Bounds on the spin states of a triangle of two-orbital ions with four electrons

The cluster has six orbitals and four electrons, with model parameters in eV:
- ions A, B and C: orbitals a and b at ε = 0; U = 1.5, J = 0.3
Each atom has Σ εᵢnᵢ + U Σ nᵢ↑nᵢ↓, plus Kanamori's (U − 5J/2)nᵢnⱼ − 2J Sᵢ·Sⱼ + J(c†ᵢ↑c†ᵢ↓cⱼ↓cⱼ↑ + h.c.) for each pair of its orbitals. The hopping −t Σσ (c†ᵢσ cⱼσ + h.c.) has t = 1 for A(a)–B(a), B(a)–C(a) and A(a)–C(a).

E(S) is this finite model's lowest energy with total spin S, measured from 0.6 eV, the rounded minimum without hopping. Which spin is lowest, and how much of the Hilbert space does a proof need?

Bounds are rounded outwards (lower ones down, upper ones up, after a tiny safety margin that can shift even round values). Differences and percentages come from the printed numbers.

Write n(s) for an atom with n electrons and spin s. The atomic multiplets used below are
- A, B and C: 0(0) at 0; 1(1/2) at 0; 2(1) at 0.6; 2(0) at 1.2 and 1.8; 3(1/2) at 3

Sort the states of spin S into classes by the multiplet on each atom, merging classes that differ by a symmetry of the bond pattern. If a state's parts have lengths xₖ, then ⟨H⟩ ≥ Σ fₖxₖ² − 2Σ τₖₗxₖxₗ, where fₖ is class k's atomic energy and τₖₗ, for l < k, is the norm of the hopping between two classes. So this comparison matrix's lowest eigenvalue bounds E(S) from below. H also conserves the parity of the electron count in each of {A(a), B(a), C(a)}, A(b), B(b) and C(b), so each parity sector can have its own matrix, and E(S) is at least the least of their bounds. Numerically a lowest state lies in (even, even, odd, odd) for S = 0, (even, odd, odd, even) for S = 1 and (odd, odd, odd, odd) for S = 2. There the matrix has six classes for S = 0, six classes for S = 1 and one class for S = 2. Hopping within a class lowers f by the amount shown.

class | A B C | f | τ to earlier rows, S = 0 | τ to earlier rows, S = 1 | τ to earlier rows, S = 2 | x² at the bound, S = 0 | true weight
1 | 2(1) 1(1/2) 1(1/2) | 0 | 0.500 within | 1.00 within | 2.00 within | 0.432 | 0.464
2 | 2(0) 1(1/2) 1(1/2) | 0.6 | 1.50 to 1, 0.500 within | 1.28 to 1, 1.00 within | no such state | 0.220 | 0.180
3 | 2(1) 2(1) 0(0) | 0.6 | 1.41 to 1 | 1.41 to 1 | no such state | 0.139 | 0.160
4 | 2(0) 1(1/2) 1(1/2) | 1.2 | 1.22 to 1, 0.707 to 2 | 1.22 to 1, 0.707 to 2 | no such state | 0.060 | 0.057
5 | 2(1) 2(0) 0(0) | 1.2 | no such state | 1.00 to 1, 1.00 to 2 | no such state | – | –
6 | 2(0) 2(0) 0(0) | 1.8 | 1.41 to 2 | no such state | no such state | 0.036 | 0.025
7 | 3(1/2) 1(1/2) 0(0) | 2.4 | 1.22 to 1, 0.707 to 2, 1.73 to 3, 1.00 to 6 | 1.22 to 1, 0.707 to 2, 1.41 to 3, 1.41 to 5 | no such state | 0.113 | 0.114

With their entries unrounded, the matrices' lowest eigenvalues are at least −3.4551, −3.9209 and −2.0001. Next, keep all states below a cut in f. Alone they give an upper bound. Keeping their coupling to the rest, whose own block is replaced by floors from its comparison matrix, gives a lower bound. For S = 0 the cuts keep 39 and 99 of 105 states. The last row is a verified diagonalization, and the others took 0.2 s in all.

method | E(0) | E(1) | E(2)
classes by charge alone | ≥ −5.0154 | ≥ −4.5012 | ≥ −2.6210
classes by multiplet | ≥ −5.1002 | ≥ −5.3858 | ≥ −2.6210
classes by multiplet and parity | ≥ −3.7582 | ≥ −3.9209 | ≥ −2.0001
cut at 1 eV | [−3.278, −2.195] | [−3.272, −2.084] | [−2.0001, −1.9999]
cut at 3 eV | [−3.2694, −3.2693] | [−3.2624, −3.2623] | [−2.0001, −1.9999]
all states | [−3.26932, −3.26931] | [−3.26235, −3.26234] | [−2.00001, −1.99999]

For S = 0 the multiplet bound in the sector shown misses the last row's upper end by 0.18579 eV, or 5.7% of |E(0)|, which measures the gain from hopping. Making the true state's couplings between classes all negative changes nothing, so the slack comes from its parts not attaining the norms and floors. Finer classes needn't help: for S = 0 and 1, splitting the charge classes by multiplet lowers the bound. The ground state is a singlet, and the triplet is 6.96 to 6.98 meV higher. Given its upper bound, the rows down to the cut at 3 eV already exclude the other spins shown. Comparing the bounds by multiplet and parity with each other would wrongly favour S = 1.

With every hopping scaled, the bound by multiplet and parity and a numerical eigenvector give these brackets.

factor | E(0) | E(1) | E(2) | width/|E(0)|
0.25 | [−0.560, −0.537] | [−0.681, −0.543] | [−0.50001, −0.49999] | 4.3%
0.5 | [−1.463, −1.387] | [−1.704, −1.383] | [−1.00001, −0.99999] | 5.5%
1.5 | [−6.187, −5.219] | [−6.275, −5.213] | [−3.00001, −2.99999] | 19%
2 | [−8.675, −7.192] | [−8.707, −7.186] | [−4.00001, −3.99999] | 21%